Sharing the field among bonds: the XYZ model in a field on a graph of six sites and seven bonds

Each site has a spin ½ with Pauli matrices X, Y, Z, and a string is a product of these. Enclose the lowest eigenvalue E₀ of
  (a) H = −3X₁X₂ + Z₁Z₂ − 7X₁X₃ − Y₁Y₃ + Z₁Z₃ − 7X₂X₃ − Y₂Y₃ + Z₂Z₃ − 9X₃X₄ − 3Y₃Y₄ − Z₃Z₄ − 5X₄X₅ − 2Y₄Y₅ − Z₄Z₅ − 5X₄X₆ − 2Y₄Y₆ − Z₄Z₆ − 3X₅X₆ + Z₅Z₆ − 6Z₁ − 6Z₂ − 12Z₃ − 8Z₄ − 4Z₅ − 4Z₆
  (b) H = −3X₁X₂ − Y₁Y₂ + Z₁Z₂ − 5X₁X₃ − Y₁Y₃ − Z₁Z₃ − 5X₂X₃ − 2Y₂Y₃ − Z₂Z₃ − 5X₃X₄ − Y₃Y₄ − Z₃Z₄ − 3X₄X₅ − Y₄Y₅ − Z₄Z₅ − 3X₄X₆ − Y₄Y₆ + Z₄Z₆ − 3X₅X₆ − 2Y₅Y₆ − Z₅Z₆ − 2Z₁ − 2Z₂ − Z₃ − Z₄ − 8Z₅ − 2Z₆
  (c) H = −17X₁X₂ − Y₁Y₂ + Z₁Z₂ − 8X₁X₃ + Z₁Z₃ − 8X₂X₃ + Z₂Z₃ − 7X₃X₄ + Y₃Y₄ + 2Z₃Z₄ − 8X₄X₅ + Z₄Z₅ − 8X₄X₆ + Z₄Z₆ − 17X₅X₆ − Y₅Y₆ + Z₅Z₆ − 9Z₁ − 9Z₂ − 9Z₃ − 9Z₄ − 9Z₅ − 9Z₆

Bounds are rounded outwards (lower ones down, upper ones up). Percentages come from the rounded numbers as printed.

(a) Giving each term its own lowest eigenvalue, E₀ ≥ −95. On one bond, ZZ = q = ±1 is conserved, so YY = −qXX and the second Z is q times the first. That leaves two anticommuting strings, so xXX + yYY + zZZ with fields −b and −b′ has the lowest level qz − √((x − qy)² + (b + qb′)²), listed below for q = 1 and then −1. Each site's field may be divided among its bonds so as to raise the total. Split H into the left sides of
  −3X₁X₂ + Z₁Z₂ − 2Z₁ − 2Z₂ ≥ min(1 − √(3² + 4²), −1 − √(3² + 0²)) = −4
  −7X₁X₃ − Y₁Y₃ + Z₁Z₃ − 4Z₁ − 4Z₃ ≥ min(1 − √(6² + 8²), −1 − √(8² + 0²)) = −9
  −7X₂X₃ − Y₂Y₃ + Z₂Z₃ − 4Z₂ − 4Z₃ ≥ −9
  −9X₃X₄ − 3Y₃Y₄ − Z₃Z₄ − 4Z₃ − 4Z₄ ≥ min(−1 − √(6² + 8²), 1 − √(12² + 0²)) = −11
  −5X₄X₅ − 2Y₄Y₅ − Z₄Z₅ − 2Z₄ − 2Z₅ ≥ min(−1 − √(3² + 4²), 1 − √(7² + 0²)) = −6
  −5X₄X₆ − 2Y₄Y₆ − Z₄Z₆ − 2Z₄ − 2Z₆ ≥ −6
  −3X₅X₆ + Z₅Z₆ − 2Z₅ − 2Z₆ ≥ −4
So E₀ ≥ −49.

Both values of q tie on every bond, as these fields are tuned to make a product state exact. With ⟨Z⟩ = 1/2 and ⟨X⟩ = √3/2 on every site, ⟨H⟩ = −39·(3/4) + 1/4 − 40·(1/2) = −49. The bounds meet, so E₀ = −49.

(b) Term by term, E₀ ≥ −59. Split H into the left sides of
  −3X₁X₂ − Y₁Y₂ + Z₁Z₂ − 2Z₁ − (3/2)Z₂ ≥ min(1 − √(2² + (7/2)²), −1 − √(4² + (1/2)²)) = −1 − √65/2
  −5X₁X₃ − Y₁Y₃ − Z₁Z₃ ≥ min(−1 − √(4² + 0²), 1 − √(6² + 0²)) = −5
  −5X₂X₃ − 2Y₂Y₃ − Z₂Z₃ − (1/2)Z₂ − Z₃ ≥ min(−1 − √(3² + (3/2)²), 1 − √(7² + (1/2)²)) = 1 − √197/2
  −5X₃X₄ − Y₃Y₄ − Z₃Z₄ + (1/2)Z₄ ≥ min(−1 − √(4² + (1/2)²), 1 − √(6² + (1/2)²)) = −1 − √65/2
  −3X₄X₅ − Y₄Y₅ − Z₄Z₅ + (1/2)Z₄ − (7/2)Z₅ ≥ min(−1 − √(2² + 3²), 1 − √(4² + 4²)) = 1 − 4√2
  −3X₄X₆ − Y₄Y₆ + Z₄Z₆ − 2Z₄ − 2Z₆ ≥ min(1 − √(2² + 4²), −1 − √(4² + 0²)) = −5
  −3X₅X₆ − 2Y₅Y₆ − Z₅Z₆ − (9/2)Z₅ ≥ min(−1 − √(1² + (9/2)²), 1 − √(5² + (9/2)²)) = 1 − √181/2
So E₀ ≥ −9 − 4√2 − √65 − √181/2 − √197/2 ≥ −36.4638.

For an upper bound, take these blocks side by side (unnormalized, with Z = 1 on ↑):
  5|↑↑↑⟩ + 5|↑↑↓⟩ + 5|↑↓↑⟩ + 4|↑↓↓⟩ + 5|↓↑↑⟩ + 4|↓↑↓⟩ + 3|↓↓↑⟩ + 3|↓↓↓⟩ on sites 1, 2 and 3, with ⟨Z₁⟩ = ⟨Z₂⟩ = 16/75, ⟨X₃⟩ = 74/75, ⟨Y₃⟩ = ⟨Z₁Z₃⟩ = ⟨Z₂Z₃⟩ = 0, ⟨Z₃⟩ = 3/25, ⟨X₁X₂⟩ = 71/75, ⟨X₁X₃⟩ = ⟨X₂X₃⟩ = 24/25, ⟨Y₁Y₂⟩ = 11/75, ⟨Y₁Y₃⟩ = ⟨Y₂Y₃⟩ = 2/75, ⟨Z₁Z₂⟩ = −7/75
  7|↑↑↑⟩ + 5|↑↑↓⟩ + 2|↑↓↑⟩ + |↑↓↓⟩ + 7|↓↑↑⟩ + 3|↓↑↓⟩ + 2|↓↓↑⟩ + |↓↓↓⟩ on sites 4, 5 and 6, with ⟨X₄⟩ = 69/71, ⟨Y₄⟩ = 0, ⟨Z₄⟩ = ⟨Z₄Z₅⟩ = 8/71, ⟨Z₅⟩ = 61/71, ⟨Z₆⟩ = 35/71, ⟨X₄X₅⟩ = 36/71, ⟨X₄X₆⟩ = 60/71, ⟨Y₄Y₅⟩ = −2/71, ⟨Y₄Y₆⟩ = 14/71, ⟨Z₄Z₆⟩ = −8/71, ⟨X₅X₆⟩ = 30/71, ⟨Y₅Y₆⟩ = 2/71, ⟨Z₅Z₆⟩ = 29/71
A term's mean is the product of its parts' means in the blocks. This gives ⟨H⟩ = −3·(71/75) − 11/75 − 7/75 − 5·(24/25) − 2/75 − 5·(24/25) − 2·(2/75) − 5·(74/75)·(69/71) − (3/25)·(8/71) − 3·(36/71) + 2/71 − 8/71 − 3·(60/71) − 14/71 − 8/71 − 3·(30/71) − 2·(2/71) − 29/71 − 2·(16/75) − 2·(16/75) − 3/25 − 8/71 − 8·(61/71) − 2·(35/71) ≤ −32.6961.

Hence −36.4638 ≤ E₀ ≤ −32.6961, a gap of 12% of the trial energy's depth below the spectrum's mean (at 0). Numerically (uncertified) E₀ ≈ −32.8917, so the lower bound has 95% of the slack.

(c) Term by term, E₀ ≥ −138. Split H into the left sides of
  −17X₁X₂ − Y₁Y₂ + Z₁Z₂ − 6Z₁ − 6Z₂ ≥ min(1 − √(16² + 12²), −1 − √(18² + 0²)) = −19
  −8X₁X₃ + Z₁Z₃ − 3Z₁ − 3Z₃ ≥ min(1 − √(8² + 6²), −1 − √(8² + 0²)) = −9
  −8X₂X₃ + Z₂Z₃ − 3Z₂ − 3Z₃ ≥ −9
  −7X₃X₄ + Y₃Y₄ + 2Z₃Z₄ − 3Z₃ − 3Z₄ ≥ min(2 − √(8² + 6²), −2 − √(6² + 0²)) = −8
  −8X₄X₅ + Z₄Z₅ − 3Z₄ − 3Z₅ ≥ −9
  −8X₄X₆ + Z₄Z₆ − 3Z₄ − 3Z₆ ≥ −9
  −17X₅X₆ − Y₅Y₆ + Z₅Z₆ − 6Z₅ − 6Z₆ ≥ −19
So E₀ ≥ −82.

With ⟨Z⟩ = 1/3 and ⟨X⟩ = 2√2/3 on every site, ⟨H⟩ = −73·(8/9) + 8·(1/9) − 54·(1/3) = −82. The bounds meet, so E₀ = −82.